Boundary terms in a cluster bound for the attractive Hubbard model on the plaquette ladder at n = 3/4

Spin-½ electrons move on an infinite one-dimensional lattice with sites A, B, C and D in each cell. Each cell's bonds, with the far end's cell offset in brackets, are of three types:
  α (in plaquettes): A–B, C–D, with t = 1
  β (in plaquettes): A–C, B–D, with t = 1
  γ (between plaquettes): B–A(1), D–C(1), with t = 0.7
Each site has three bonds.

  H = −Σ_bonds t T_ij + Σ_sites U d_i,

with T_ij = Σ_σ (c†_iσ c_jσ + h.c.), n_i = n_i↑ + n_i↓ and d_i = n_i↑ n_i↓. Here U = −4. There are n = 3/4 electrons per site, or 3 per cell, and e is the ground-state energy per site.

Take the cluster A0 B0 C0 D0 A1 C1, with sites numbered 1 to 6 in that order. Sites are named by position, so B1 is site B of cell 1. Which equalities between the means of equivalent operators raise its lower bound on e most, once the weights of H's own terms are optimized?

Bounds are rounded outwards (lower ones down, upper ones up). Gaps and percentages come from the printed numbers.

Averaging a ground state over the lattice's symmetries keeps its energy and gives equivalent terms equal means. All sites are equivalent. So if a cluster operator h has the same total coefficient, for each type of term, as one cell of H − μ Σ n_i, then 4e − 3μ = ⟨h⟩, which is at least the lowest level λ of h over all sectors of particle number and Sᶻ. Each bound has its own best μ, and a cluster's means refer to a mixture of the lowest states of h with the right density. The cluster has the bonds α 12 34, β 13 24 56, γ 25 46. Equal weights give
  h = −(T_12 + T_34) − (2/3)(T_13 + T_24 + T_56) − 0.7(T_25 + T_46) − (8/3)(d_1 + d_2 + d_3 + d_4 + d_5 + d_6) − μ[(2/3)(n_1 + n_2 + n_3 + n_4 + n_5 + n_6)],
and e ≥ −2.2255 at μ ≈ −2.38. The largest sector has 400 states. Some of the means that should agree are (uncertified)
  d_1 0.274, d_2 0.315, d_5 0.239;
  T_13 0.511, T_24 0.371, T_56 0.706;
  n_1 0.751, n_2 0.871, n_5 0.627.
The optimized weights, at μ = −2.34, round to
  h = −2(T_12 + T_34)/2 − 0.49 T_13 − 1.33 T_24 − 0.18 T_56 − 1.4(T_25 + T_46)/2 − 3.14(d_1 + d_3)/2 − 12.6(d_2 + d_4)/2 − 0.26(d_5 + d_6)/2 + 1.98(n_1 + n_3)/2 + 6.97(n_2 + n_4)/2 + 0.41(n_5 + n_6)/2.
With 0, 1, 2, … electrons the lowest levels are about 0.00, −0.35, −1.51, −1.44, −1.608, −1.50, −1.608, −1.18, −0.92, −0.16, 0.07, 1.98, 2.72. The proved minimum gives e ≥ [−1.6085 − 2.34 × 3]/4 ≥ −2.1572. A separate certificate, not shown, has less rounded coefficients, and its own minimum over all particle numbers gives −2.1571.

Upper bounds come from trial states. Uncorrelated sites, filled at random so as to minimize just the on-site terms, have energy −1.5. A BCS state (on-site pair amplitudes up to 0.37) gives e ≤ −2.0090. Matrix-product states of bond dimension 16, 40 and 100 give e ≤ −2.0518, −2.0679 and −2.0705. A gap is the distance from a lower bound to −2.0705, relative to the energy −1.5 + 2.0705 = 0.5705 gained over the uncorrelated sites.

If operators F and G are equivalent in the lattice, a multiple of F − G may be added to h, and the best one forces ⟨F⟩ = ⟨G⟩. Below, operators are averaged over the permutations generated by (1 3)(2 4)(5 6). We write S_i for the spin at i, P_ij = c†_i↑ c†_i↓ c_j↓ c_j↑ + h.c., X_ij = Σ_σ (c†_iσ c_jσ + h.c.) n_i,−σ, Y_ij = Σ_σ (c†_iσ c_jσ + h.c.)(n_i,−σ − n_j,−σ)², S_ij = ½ c†_i σ c_j + h.c. (σ being the Pauli matrices) and R_kij = c†_k↑ c†_k↓ (c_i↓ c_j↑ + c_j↓ c_i↑) + h.c. For the five types of operator whose means disagree most, among simple ones on up to three orbitals, imposing just the most violated relation gives
  n_5 T_26 − n_2 T_45, with mean 0.184: e ≥ −2.1507;
  R_245 − R_526, with mean 0.146: e ≥ −2.1480;
  R_256 − R_524, with mean 0.138: e ≥ −2.1512;
  Y_56 − Y_24, with mean 0.134: e ≥ −2.1509;
  n_5 T_24 − n_2 T_56, with mean 0.128: e ≥ −2.1540.
Each step below makes such trials and keeps the best, reoptimizing all coefficients. An arrow is a translation, and ~ another symmetry.
step | F | G | their sites | ⟨F⟩, ⟨G⟩ before | both after | lower bound | its rise as a share of the starting gap
1 | R_245 | R_526 | B0 D0 A1 ~ A1 B0 C1 | 0.167, 0.021 | 0.117 | −2.1480 | 11%
2 | R_213 | R_124 | B0 A0 C0 ~ A0 B0 D0 | 0.144, 0.086 | 0.106 | −2.1467 | 1.5%
3 | n_5 n_6 | n_2 n_4 | A1 C1 ~ B0 D0 | 0.601, 0.382 | 0.410 | −2.1437 | 3.5%
4 | X_56 | X_24 | A1 C1 ~ B0 D0 | 0.306, 0.271 | 0.280 | −2.1427 | 1.2%
5 | R_214 | R_123 | B0 A0 D0 ~ A0 B0 C0 | 0.152, 0.119 | 0.141 | −2.1419 | 0.9%
6 | n_2 T_13 | n_1 T_24 | B0 A0 C0 ~ A0 B0 D0 | 0.386, 0.342 | 0.362 | −2.1410 | 1.0%
7 | n_5 T_26 | n_2 T_45 | A1 B0 C1 ~ B0 D0 A1 | −0.011, −0.046 | −0.035 | −2.1404 | 0.7%
8 | n_2 T_56 | n_5 T_24 | B0 A1 C1 ~ A1 B0 D0 | 0.459, 0.401 | 0.419 | −2.1397 | 0.8%
9 | R_256 | R_524 | B0 A1 C1 ~ A1 B0 D0 | 0.061, 0.035 | 0.042 | −2.1393 | 0.5%
10 | P_56 | P_13 | A1 C1 → A0 C0 | 0.273, 0.242 | 0.252 | −2.1389 | 0.5%
11 | R_134 | R_234 | A0 C0 D0 ~ B0 C0 D0 | 0.134, 0.119 | 0.125 | −2.1386 | 0.3%
12 | n_1 T_34 | n_2 T_34 | A0 C0 D0 ~ B0 C0 D0 | 0.624, 0.598 | 0.611 | −2.1383 | 0.3%
13 | X_26 | X_54 | B0 C1 ~ A1 D0 | 0.017, 0.007 | 0.015 | −2.1381 | 0.2%
14 | S_2·S_45 | S_5·S_26 | B0 D0 A1 ~ A1 B0 C1 | −0.079, −0.088 | −0.081 | −2.1373 | 0.9%
15 | Y_24 | Y_56 | B0 D0 ~ A1 C1 | 0.484, 0.461 | 0.487 | −2.1372 | 0.1%

At step 14 the largest mismatch, 0.030 between Y_24 and Y_56, would have gained 0.0001, against 0.0008 for the one kept.

Optimizing the weights of H's terms imposes 6 relations and gives −2.1571. Whole families add to that:
family | more relations | lower bound | share of that gap closed
+ R_kij | 6 | −2.1453 | 14%
+ n_k T_ij | 6 | −2.1480 | 11%
+ d_k T_ij | 6 | −2.1492 | 9.1%
+ Y_ij | 2 | −2.1496 | 8.7%
+ S_k·S_ij | 6 | −2.1505 | 7.6%
+ X_ij | 6 | −2.1518 | 6.1%
+ S_i·S_j | 2 | −2.1529 | 4.8%
+ n_i d_j | 6 | −2.1542 | 3.3%
+ P_ij | 2 | −2.1543 | 3.2%
+ n_k S_i·S_j | 6 | −2.1558 | 1.5%
+ d_k S_i·S_j | 6 | −2.1566 | 0.6%
+ n_i n_j | 2 | −2.1566 | 0.6%
+ d_i d_j | 2 | −2.1566 | 0.6%
+ n_k n_i n_j | 2 | −2.1570 | 0.1%
+ the families on up to two orbitals together | 22 | −2.1410 | 19%
+ the families on up to three orbitals together | 60 | −2.1340 | 27%
The first eight families' largest mismatches at the optimized weights are R_245 0.167 against R_526 0.021; n_5 T_26 0.099 against n_2 T_45 −0.085; d_5 T_26 0.010 against d_2 T_45 −0.058; Y_56 0.594 against Y_24 0.460; S_2·S_45 −0.080 against S_5·S_26 −0.105; X_56 0.317 against X_24 0.271; S_2·S_4 −0.032 against S_5·S_6 −0.051; n_2 d_4 0.134 against n_1 d_3 0.102.
The last row took 2 s from a warm start, and the 15 chosen relations reach 86% of its gain over their starting point.

The gap 0.0635 of the best bound splits among the terms of H by the difference of their uncertified means:
term | coefficient per site | mean in the bound | in the best trial state | part of the gap
d_i | −4 | 0.2675 | 0.2818 | −0.057
T_ij on α bonds | −0.5 | 0.9269 | 0.8092 | 0.059
T_ij on β bonds | −0.5 | 0.6532 | 0.7294 | −0.038
T_ij on γ bonds | −0.35 | 0.7831 | 0.4971 | 0.100

Result: −2.1340 ≤ e ≤ −2.0705, a gap of 11%. The lower bound comes from adding the families on up to three orbitals together, by a separate certificate that is not shown. The best mean-field energy found, −2.0090, is too high by 0.0615 to 0.1250.